A moment bootstrap for the Hubbard model on the pyrochlore lattice at n = 1

Spin-½ electrons move on an infinite three-dimensional lattice with sites A, B, C and D in each cell. Each cell's bonds, with the far end's cell offset in brackets, are A–B, A–C, A–D, B–C, B–D, C–D, B–A(1,0,0), C–A(0,1,0), D–A(0,0,1), B–D(1,0,−1), B–C(1,−1,0), C–D(0,1,−1). Each site has six bonds.

  H = −Σ_bonds t T_ij + Σ_sites U d_i,

with T_ij = Σ_σ (c†_iσ c_jσ + h.c.), n_i = n_i↑ + n_i↓ and d_i = n_i↑ n_i↓. Here t = 1 and U = 10. There is n = 1 electron per site, and e is the ground-state energy per site. Which families of operators raise the lower bound on e most?

Bounds on e are rounded outwards (lower ones down, upper ones up), and a tiny safety margin can shift even round values. Gaps and percentages come from the rounded bounds.

For any operators O_a, the matrix ⟨O_a† O_b⟩ is positive semidefinite. The expectation values (moments) of a ground state averaged over the symmetries of H obey this. So the least energy of all symmetric moments that do, and that have the given density, is a lower bound, which a sum of squares certifies. Sites are named by position, so B100 is site B of cell (1,0,0). The equation of motion
  [c↑(A111), H] = −[c↑(B011) + c↑(C101) + c↑(D110) + c↑(B111) + c↑(C111) + c↑(D111)] + 10 n↓(A111) c↑(A111)
suggests which O to try.

Positive density matrices on single bonds, kept throughout, give e ≥ −4.0001. At that optimum the amplitudes g = ⟨c†_i↑ c_j↑⟩ around a site have Σg² = 6 × 0.4615² ≈ 1.278, above Pauli's limit ⟨n↑⟩(1 − ⟨n↑⟩) = 0.500 × 0.500 ≈ 0.250. Operators are taken from windows: those of radius 0 to 2, counted in bonds, around the site A000 hold 1, 7 and 25 sites. Taking as O every c_i and c†_i in the largest window gives −1.8571. That optimum has Σg² = 6 × 0.167² ≈ 0.167. The site is empty, spin up, spin down or doubly occupied with probabilities 0.0143, 0.4857, 0.4857 and 0.0143, for which Cauchy–Schwarz allows 0.4857(√0.0143 + √0.0143)² ≈ 0.028, so no state has these moments. Adding b_iσ = (2n_i,−σ − 1)c_iσ gives −0.9004. With windows of radius 0, 1 and 2 this bound is −4.0001, −0.9690 and −0.9004.

Upper bounds come from trial states. Uncorrelated sites, filled at random so as to minimize just the on-site terms, have energy 0. A Hartree–Fock state (local spins up to 0.46, hardly any net spin) gives e ≤ −0.3916. Separate rods holding 17/24 of the bonds, in matrix-product states of bond dimension 50, give e ≤ −0.3518. A gap is the distance from a lower bound to −0.3916, relative to the energy 0.3916 gained over the uncorrelated sites.

Each round now tries every remaining family and keeps the best. One-site operators fill the window of radius 2, and the others that of radius 1, which has 12 bonds. Here a pair i, j is a bond; a triple i, j, k is any three connected sites; l is two bonds from i; ñ_i = n_i − 1; S is the spin. Adjoints and all spin components are included. The 4-site ρ is the density matrix of the sites A000 B000 C000 D000. A ground state also has ⟨[H, O]⟩ = 0, which is tried for number-conserving O of low degree whose equation needs no new moments. Each entry is the rise of the rounded lower bound, in percent of the distance 0.5088 from −0.9004 to the upper bound, and 0 stands for anything under 0.05.
family | new moments at first | round 1 | round 2 | round 3 | round 4 | round 5 | round 6
{n_i, n_i², S_i, c†_i c_j} | 122 | 7.9 | 0 | 0 | 0 | 0 | 0
{c_i c_i, c_i c_j} | 42 | 0 | 0 | 0 | 0 | 0 | 0
ñ_i c_j | 76 | 12.5 | 1.9 | 0.2 | 0.3 | kept | kept
S_i c_j | 87 | 48.5 | kept | kept | kept | kept | kept
c†_i c_j c_j | 77 | 1.1 | 0 | 0.1 | 0.2 | 0.2 | 0.3
S_i S_j | 17 | 0 | 0 | 0 | 0 | 0 | 0
ñ_i ñ_j | 10 | 0 | 0 | 0 | 0 | 0 | 0
S_i b_j | 87 | 25.2 | 7.2 | kept | kept | kept | kept
c†_i c_j c_k | 501 | 4.6 | 1.5 | 0.1 | 0.2 | 0.2 | 0.3
ñ_i ñ_j c_k | 348 | 0 | 0 | 0 | 0 | 0 | 0
c_i c_j c_k | 112 | 0 | 0 | 0 | 0 | 0 | 0
S_i c_l | 93 | 0.1 | 0.5 | 0.5 | kept | kept | kept
4-site ρ | 69 | 4.6 | 0.3 | 0.3 | 0.2 | 0.2 | kept
⟨[H, O]⟩ = 0 | 0 | 0 | 0 | 0 | 0 | 0 | 0
Most of what S_i b_j offered in round 1 is also supplied by S_i c_j. Most of what ñ_i c_j offered in round 1 is also supplied by S_i c_j.

In the ladder each row adds to those above it. The last columns are some uncertified means at one optimum. Sums and limits use their unrounded values.
added | moments | largest matrix | seconds for this solve alone | lower bound | gap | d_i | T_ij | S_i·S_j | Σg² | its Cauchy–Schwarz limit
bonds only | 10 | 4 | <0.1 | −4.0001 | 921% | 0.154 | 1.846 | −0.519 | 1.278 | 0.213
c_i | 23 | 25 | <0.1 | −1.8571 | 374% | 0.014 | 0.667 | −0.729 | 0.167 | 0.028
b_i | 52 | 50 | <0.1 | −0.9004 | 130% | 0.055 | 0.484 | −0.490 | 0.088 | 0.098
S_i c_j | 139 | 74 | 0.2 | −0.6538 | 67% | 0.058 | 0.413 | −0.159 | 0.064 | 0.103
S_i b_j | 257 | 98 | 0.7 | −0.6170 | 58% | 0.060 | 0.407 | −0.162 | 0.062 | 0.106
S_i c_l | 367 | 116 | 1 | −0.6143 | 57% | 0.061 | 0.407 | −0.161 | 0.062 | 0.106
ñ_i c_j | 494 | 140 | 2 | −0.6126 | 56% | 0.060 | 0.405 | −0.160 | 0.062 | 0.106
4-site ρ | 545 | 140 | 3 | −0.6116 | 56% | 0.060 | 0.405 | −0.160 | 0.062 | 0.106
c†_i c_j c_k | 1203 | 242 | 25 | −0.6103 | 56% | 0.060 | 0.404 | −0.160 | 0.061 | 0.106
all the others at once | 2039 | 317 | 69 | −0.6063 | 55% | 0.062 | 0.409 | −0.158 | 0.063 | 0.109
A spin with six neighbours has Σ_j S_i·S_j ≥ −2. In the row 'b_i', a site holds a spin with probability 0.890, which allows −1.780, yet the sum is −2.938. The later rows respect this to 0.01.

From the bound −0.6103 after round 6, leaving out b_i costs 0.0790; c_i costs 0.0765; S_i c_j costs 0.0707; S_i b_j costs 0.0230; S_i c_l costs 0.0033; 4-site ρ costs 0.0015; ñ_i c_j costs 0.0013; c†_i c_j c_k costs 0.0013.

The gap 0.2147 of the best bound splits among the terms of H by the difference of their uncertified means:
term | coefficient per site | mean in the bound | in the best trial state | part of the gap
d_i | 10 | 0.06196 | 0.03786 | −0.241
T_ij | −3 | 0.40863 | 0.25676 | 0.456

Result: −0.6063 ≤ e ≤ −0.3916, a gap of 55%.